Delsarte–Yudin bounds for 62 particles on the sphere S³ with the long-range repulsion −√r

N = 62 classical particles lie on the unit sphere in ℝ⁴, and r is the chord between two. The energy E sums −√r over all 1891 pairs, and E₀ is its minimum.

Bounds are rounded outwards (lower ones down, upper ones up). Gaps come from the printed bounds, and shares of the gap are rounded so that they add up.

With t = x·y = 1 − r²/2, a pair has f(t) = −(2 − 2t)^(1/4). The zonal polynomials of S³ are P₁ = t, P₂ = (4t² − 1)/3, P₃ = 2t³ − t, P₄ = (16t⁴ − 12t² + 1)/5, P₅ = (16t⁵ − 16t³ + 3t)/3, P₆ = (64t⁶ − 80t⁴ + 24t² − 1)/7, … By the addition theorem, each structure factor S_k = 1 + (1/31) Σ_pairs P_k(t) is a sum of squares. For h = Σ c_k P_k,
E = 1922 c₀ − 31 h(1) + Σ_pairs (f − h) + 31 Σ_(k≥1) c_k S_k,
so E₀ ≥ 1922 c₀ − 31 h(1) if h ≤ f and c₁, c₂, … ≥ 0.

Where should h touch f? The uniform moments are ⟨t^j⟩ = 0, 1/4, 0, 1/8, 0, 5/64, 0, 7/128, 0, … If S₁ to S_m vanished, a particle's 61 partners would have Σ t^j = 62⟨t^j⟩ − 1 = −1, 29/2, −1, 27/4, −1, 123/32, −1, 153/64, −1, … up to j = m. Rule m, the Gauss or Radau quadrature for these sums, puts w partners at each root t of a polynomial. As f's derivatives are nonnegative, its Hermite interpolant there is an h ≤ f. Each has c_k ≥ 0, and proves E₀ ≥ 31 Σ w f. The last column is the rule's own 1 + Σ w P_(m+1)(t), which no real configuration can make negative. All entries are calculated from the unrounded t and w.
m | polynomial | t (w) | f(t) | lower bound | S_(m+1)
1 | 61t + 1 | −0.016 (61) | −1.194 | −2258.0 | −19
2 | (t + 1)(40t − 9) | −1 (12.02), 9/40 (48.98) | −1.414, −1.116 | −2221.2 | −21
3 | 38t² + 2t − 9 | −0.514 (29.88), 0.461 (31.12) | −1.319, −1.019 | −2204.80 | −10
4 | (t + 1)(54t² − 14t − 9) | −1 (4.2), −0.299 (33.25), 0.558 (23.54) | −1.414, −1.270, −0.9697 | −2200.66 | −11
5 | 48t³ + 6t² − 22t − 1 | −0.721 (14.49), −0.045 (29.68), 0.641 (16.83) | −1.362, −1.202, −0.9206 | −2198.46 | −5.9
6 | (t + 1)(336t³ − 66t² − 126t + 11) | −1 (1.87), −0.567 (18.94), 0.085 (26.38), 0.678 (13.81) | −1.414, −1.331, −1.163, −0.8957 | −2197.796 | −5.1
7 | 256t⁴ + 80t³ − 162t² − 30t + 11 | −0.830 (7.27), −0.379 (19.85), 0.194 (22.12), 0.702 (11.77) | −1.383, −1.289, −1.127, −0.8785 | −2197.5197 | −1.5
8 | (t + 1)(880t⁴ + 128t³ − 528t² − 48t + 33) | −1 (0.71), −0.757 (9.04), −0.317 (19.16), 0.221 (20.72), 0.707 (11.37) | −1.414, −1.369, −1.274, −1.117, −0.8752 | −2197.4851 | 2.7
At m = 9, 112t⁵ + 240t⁴ − 16t³ − 144t² − 15t + 9 has a root outside (−1, 1). Rule 8 has S₁₀ = 7.2, S₁₁ = −2.5, S₁₂ = −1.4, S₁₃ = 1.1, S₁₄ = 1.3.

For an explicit h of degree 5, round the nodes to −0.7, −0.7, 0, 0, 0.6, 0.6 (doubled where h is tangent). Calculated unrounded and shown to 5 decimals, f's divided differences are
order 0: −1.35791, −1.35791, −1.18921, −1.18921, −0.94574, −0.94574
order 1: 0.19969, 0.241, 0.2973, 0.40578, 0.59109
order 2: 0.05901, 0.08043, 0.18079, 0.30885
order 3: 0.03061, 0.0772, 0.21344
order 4: 0.03584, 0.1048
order 5: 0.05305
h = −1.35791 + 0.19969(t + 0.7) + 0.05901(t + 0.7)² + 0.03061(t + 0.7)²t + 0.03584(t + 0.7)²t² + 0.05305(t + 0.7)²t²(t − 0.6)
= −1.18921 + 0.2973t + 0.10382t² + 0.06221t³ + 0.07828t⁴ + 0.05305t⁵
= −1.15347 + 0.34499 P₁ + 0.1219 P₂ + 0.05763 P₃ + 0.02446 P₄ + 0.00995 P₅.
Here f − h = (t + 0.7)²t²(t − 0.6)² f⁽⁶⁾(ξ)/720 ≥ 0, h(1) = −0.59454 and E₀ ≥ −2198.6.

Rule 8 violates S₁₁ ≥ 0. Linear programs go further, with h ≤ f proved in interval arithmetic.
degree | k > 8 held at S_k ≈ 0 | nearest shells t (w) with w ≥ 0.01, uncertified | lower bound | next S_k ≤ −0.002 (k ≤ 26) | seconds
11 | 11 | −0.298 (18.45), 0.226 (20.41), 0.707 (11.32) | −2197.4822 | S₁₂ = −3.6 | 0.05
12 | 11, 12 | −0.194 (12.62), 0.241 (19.12), 0.708 (11.19) | −2197.4759 | S₁₃ = −2.5 | 0.04
13 | 11, 12, 13 | −0.048 (9.37), 0.263 (16.72), 0.71 (11.06) | −2197.4708 | S₁₄ = −1.2 | 0.05
14 | 11, 12, 13, 14 | 0.02 (9.7), 0.278 (14.84), 0.71 (11) | −2197.4689 | S₁₈ = −0.21 | 0.05
26 | 11, 12, 13, 14, 18, 22 | 0.025 (9.64), 0.279 (14.71), 0.71 (10.99) | −2197.4688 | – | 0.08

The best of 1000 numerical descents has, numerically, 11 kinds of site, with t from −0.943 to 0.763. Its verified energy gives −2197.4688 ≤ E₀ ≤ −2197.4214. Random positions average −2175.82, so the correlation energy (the amount that the upper bound saves) is 21.60. Relative to the correlation energy, the gap is 280% at degree 1, 110% at 2, 34% at 3, 15% at 4, 4.8% at 5, 1.7% at 6, 0.46% at 7, 0.29% at 8, 0.28% at 11, 0.25% at 12, 0.23% at 13, 0.22% at 14 and 0.22% at 26.

Of the remaining gap of 0.0474, Σ (f − h) supplies 37.5% (all shares are uncertified, and from unrounded values). Here the trial's pairs are assigned to the relaxed optimum's nearest shell in t:
r | partners, relaxed | partners, trial | share of gap
0.761 | 11.0 | 10.87 | 28.8%
1.201 | 14.7 | 15.32 | 8.0%
1.396 | 9.64 | 8.87 | 0.1%
1.614 | 3.38 | 6.84 | under 0.1%
1.660 | 12.6 | 9.52 | under 0.1%
1.828 | 5.33 | 4.35 | 0.1%
1.930 | 4.25 | 4.9 | 0.2%
2.000 | 0.15 | 0.32 | 0.3%
The S_k supply 62.5%, with 21.4% from those that the next table leaves out. Forbidding P_k at degree 26 adds the last column to the relative gap. A 0 means zero within the solvers' tolerance.
k | c_k | relaxed S_k | trial S_k | share of gap | loss
1 | 0.349 | 0 | 2.0×10⁻¹¹ | under 0.1% | 1500%
2 | 0.131 | 0 | 9.5×10⁻⁶ | 0.1% | 233%
6 | 0.00973 | 0 | 0.021 | 13.2% | 4.2%
7 | 0.00374 | 0 | 0.044 | 10.8% | 1.2%
8 | 0.000897 | 0 | 0.25 | 14.4% | 0.037%
9 | 0 | 4.1 | 4.2 | 0% | 0
10 | 0 | 3.4 | 2.3 | 0% | 0
11 | 0.000203 | 0 | 0.20 | 2.6% | 0.038%

No slack term can exceed the gap, so a ground state has every r ≥ 0.32 (by interval bounds on the last f − h; the trial's least is 0.688) and S₁ ≤ 0.0474/(31c₁) ≤ 0.0044, or |Σx| ≤ 0.53.